Relaxation rate of a kinetically constrained spin chain

In equilibrium the sites of an infinite chain independently hold 0 or 1, with probabilities 1/3 and 2/3. Site i is redrawn at rate 1 in the surroundings 0·00, 0·11, 1·00, 1·11 and at rate 2 in the surroundings 0·01, 0·10 (the dot is site i), and is frozen otherwise. Bound the generator's gap Δ.

All bounds are rounded outwards (lower ones down, upper ones up). The percentage width comes from the printed bounds, as does the percentage after “at least”, which is rounded down.

Minus the generator is H = Σhᵢ, where hᵢ = g(1 − average over site i), and the rate g depends on the context, which is written with a dot for that site. A site with 11 on its right is always mobile, so that string can spread to free any site, and only constants are invariant.

On 2 free sites (in parentheses) between fixed ones, the slowest blocks of H are
0(00,01,10,11)01: [[6,−4,−2,0], [−2,6,0,−4], [−1,0,1,0], [0,−2,0,2]]/3, characteristic polynomial x(9x³ − 45x² + 56x − 12), eigenvalues 0, 0.270, 1.56, 3.17
0(00,01,10,11)10: [[8,−4,−4,0], [−2,4,0,−2], [−2,0,2,0], [0,−1,0,1]]/3, characteristic polynomial x(9x³ − 45x² + 52x − 12), eigenvalues 0, 0.308, 1.26, 3.43
1(00,01,10,11)00: [[4,−2,−2,0], [−1,1,0,0], [−1,0,3,−2], [0,0,−1,1]]/3, characteristic polynomial x(x − 1)(3x² − 6x + 1), eigenvalues 0, (3 − √6)/3, 1, (3 + √6)/3
1(00,01,10)01: [[6,−4,−2], [−2,2,0], [−1,0,1]]/3, characteristic polynomial x(9x² − 27x + 10), eigenvalues 0, (9 − √41)/6, (9 + √41)/6
1(00,01,11)10: [[4,−4,0], [−2,4,−2], [0,−1,1]]/3, eigenvalues 0, 2/3, 7/3
1(00,01,10,11)11: [[2,−2,0,0], [−1,3,0,−2], [0,0,2,−2], [0,−1,−1,2]]/3, characteristic polynomial x(x − 1)(3x² − 6x + 2), eigenvalues 0, (3 − √3)/3, 1, (3 + √3)/3

On 3 free sites, the slowest blocks of H are
0(000,001,010,011,100,101,110,111)01: [[8,−4,−2,0,−2,0,0,0], [−2,10,0,−4,0,−4,0,0], [−1,0,5,0,0,0,−4,0], [0,−2,0,4,0,0,0,−2], [−1,0,0,0,7,−4,−2,0], [0,−2,0,0,−2,4,0,0], [0,0,−2,0,−1,0,3,0], [0,0,0,−1,0,0,0,1]]/3, eigenvalues 0, 0.153, 0.536, 1.27, 2.01, …
0(000,001,010,011,100,101,110,111)10: [[10,−4,−4,0,−2,0,0,0], [−2,8,0,−2,0,−4,0,0], [−2,0,6,0,0,0,−4,0], [0,−1,0,3,0,0,0,−2], [−1,0,0,0,5,−4,0,0], [0,−2,0,0,−2,6,0,−2], [0,0,−2,0,0,0,2,0], [0,0,0,−1,0,−1,0,2]]/3, eigenvalues 0, 0.134, 0.761, 1.20, 1.94, …
1(000,001,010,011,100,101,110,111)01: [[8,−4,−2,0,−2,0,0,0], [−2,6,0,−4,0,0,0,0], [−1,0,1,0,0,0,0,0], [0,−2,0,4,0,0,0,−2], [−1,0,0,0,7,−4,−2,0], [0,0,0,0,−2,2,0,0], [0,0,0,0,−1,0,1,0], [0,0,0,−1,0,0,0,1]]/3, characteristic polynomial x(729x⁷ − 7290x⁶ + 26892x⁵ − 45360x⁴ + 35739x³ − 12810x² + 1852x − 72), eigenvalues 0, 0.0598, 0.232, 0.440, 0.779, …

A short certificate, checked exactly, is M = 0.2{h₁,h₂} + 0.35{h₂,h₃} + 0.3{h₃,h₄} + 0.15{h₄,h₅} + 0.45{h₁,h₃} + 0.35{h₂,h₄} + 0.2{h₃,h₅} + 0.55{h₁,h₄} + 0.45{h₂,h₅} + {h₁,h₅} + ΣᵢΣ_P aᵢ(P) g(P) Pᵢ ≥ 0, where h = Σg(P) P, with one projector P for each context:
context | g | a₁, a₂, a₃, a₄, a₅ | g − Σa
0·00 | 1 | 0.1, −0.2, 0.35, 0.35, 0.28 | 0.12
0·01 | 2 | 0, 0.4, 0.65, 0.55, 0.28 | 0.12
0·10 | 2 | 0.03, 0.3, 0.8, 0.55, 0.2 | 0.12
0·11 | 1 | 0.05, 0.3, 0.2, 0.2, 0.13 | 0.12
1·00 | 1 | 0.2, 0.27, 0.33, 0.08, 0 | 0.12
1·11 | 1 | 0.2, 0.3, 0.25, 0.1, 0.03 | 0.12
The anticommutators have total weight 1 at each distance up to 4, as in H², and farther terms commute and have products ≥ 0. So the translates of M add up to at most H² − 0.12H, and Δ ≥ 0.12.

Upper bounds. A test function Σₓe^(ikx)uₓ gives Δ ≤ f/S, its Dirichlet form over its variance, per site. Below, [w] is 1 where the string w occurs and 0 elsewhere. For u = [110] at k = π/2, f sums probability × rate × |change|² over one direction of each move that contributes: 0(1→0)10 4/81 × 2/3 × 1; 01(1→0)00 4/243 × 1/3 × 1; 11(1→0)00 8/243 × 1/3 × 2; 11(1→0)11 32/243 × 1/3 × 1. S is the Fourier sum of the covariances at all distances, and both come from unrounded values. The best few distinct bounds from each length of string, with k the best multiple of π/2 or π/3 for each u:
u | mean | covariance at distance 0, 1, … | k | S | f | Δ ≤
[0] | 1/3 | 2/9 | 0 | 2/9 | 46/243 | 23/27
[10] | 2/9 | 14/81, −4/81 | π | 22/81 | 14/81 | 7/11
[11] | 4/9 | 20/81, 8/81 | 0 | 4/9 | 28/81 | 7/9
[010] | 2/27 | 50/729, −4/729, 8/729 | π | 74/729 | 74/729 | 1
[110] | 4/27 | 92/729, −16/729, −16/729 | π/2 | 124/729 | 76/729 | 19/31
[1110] | 8/81 | 584/6561, −64/6561, −64/6561, −64/6561 | π/2 | 712/6561 | 176/2187 | 66/89
[11010] | 8/243 | 0.0318, −64/59049, −64/59049, −64/59049, … | π/3 | 2072/59049 | 248/6561 | 279/259
[111010] | 16/729 | 0.0215, −0.000482, −0.000482, −0.000482, … | π/3 | 11920/531441 | 14432/531441 | 902/745
Optimizing u on 2, 3, 7, 9 sites (2, 4, 64, 256 parameters, 0.4 s) gives Δ ≤ 0.6362, 0.530, 0.3774, 0.3756 at k = π, 9π/16, 13π/24, 13π/24.

Lower bounds. Let εₘ be the least nonzero level of m consecutive terms with the worst fixed boundary. Terms more than 2 apart commute, so their products are ≥ 0, and ‖h‖ ≤ 2. Squaring the block and adding its translates, as Knabe did, then gives Δ ≥ (mεₘ − 2² × 2)/(m − 2), which no length below makes positive. More flexibly, a semidefinite program makes Σᵢⱼhᵢhⱼ/(m − |i − j|) − γΣhᵢ/m + Y⊗1 − 1⊗Y ≥ 0 on the block, where Y acts on the excited states of m − 1 terms, within each class of strings that they connect. Over all translates Y cancels and only distant products are missing, so H² ≥ γH and Δ ≥ γ.
m | largest matrix | εₘ ≥ | that boundary | unknowns in Y | γ | seconds
3 | 8 | 0.0597 | 1…01 | 42 | fails (≈ −0.29) | 0.02
4 | 16 | 0.0509 | 1…10 | 217 | 0.202 | 0.05
5 | 32 | 0.0615 | 1…10 | 960 | 0.342 | 0.3
6 | 64 | 0.0639 | 1…10 | 3968 | 0.3696 | 9.8
7 | 128 | 0.0643 | 1…10 | – | not run | 0.06
8 | 256 | 0.0643 | 1…10 | – | not run | 0.3

What mattered at m = 5. Each version of that inequality is limited by a worst block state (uncertified), whose products at distance 0, 1, … add up to about the best γ, in units of its energy. With Y = 0 it has 3, 8, 41, 25, 23% of its energy on successive terms, whereas Y forces equal shares.
version | % of its energy in the leading contexts | products by distance | γ
Y = 0 | 0·01: 34, 1·00: 29, 0·10: 20, 1·11: 8, the rest: 9 | 1.538, −1.197, −0.828, 0.085, 0.012 | none
no products beyond distance 2 | 1·11: 35, 1·00: 29, 0·01: 16, 0·00: 8, the rest: 12 | 1.236, −0.497, −0.600 | 0.139
full | 1·11: 38, 1·00: 33, 0·01: 14, 0·00: 6, the rest: 9 | 1.191, −0.424, −0.529, 0.079, 0.025 | 0.342

So 0.3696 ≤ Δ ≤ 0.3756, a width of 1.6% of the upper bound. The level ε₈ ≤ 0.0644, with ≈0, <1, <1, 3, 22, 30, 35, 10% of its energy on successive terms, lies at least 82% below Δ: the ends put it inside the bulk gap.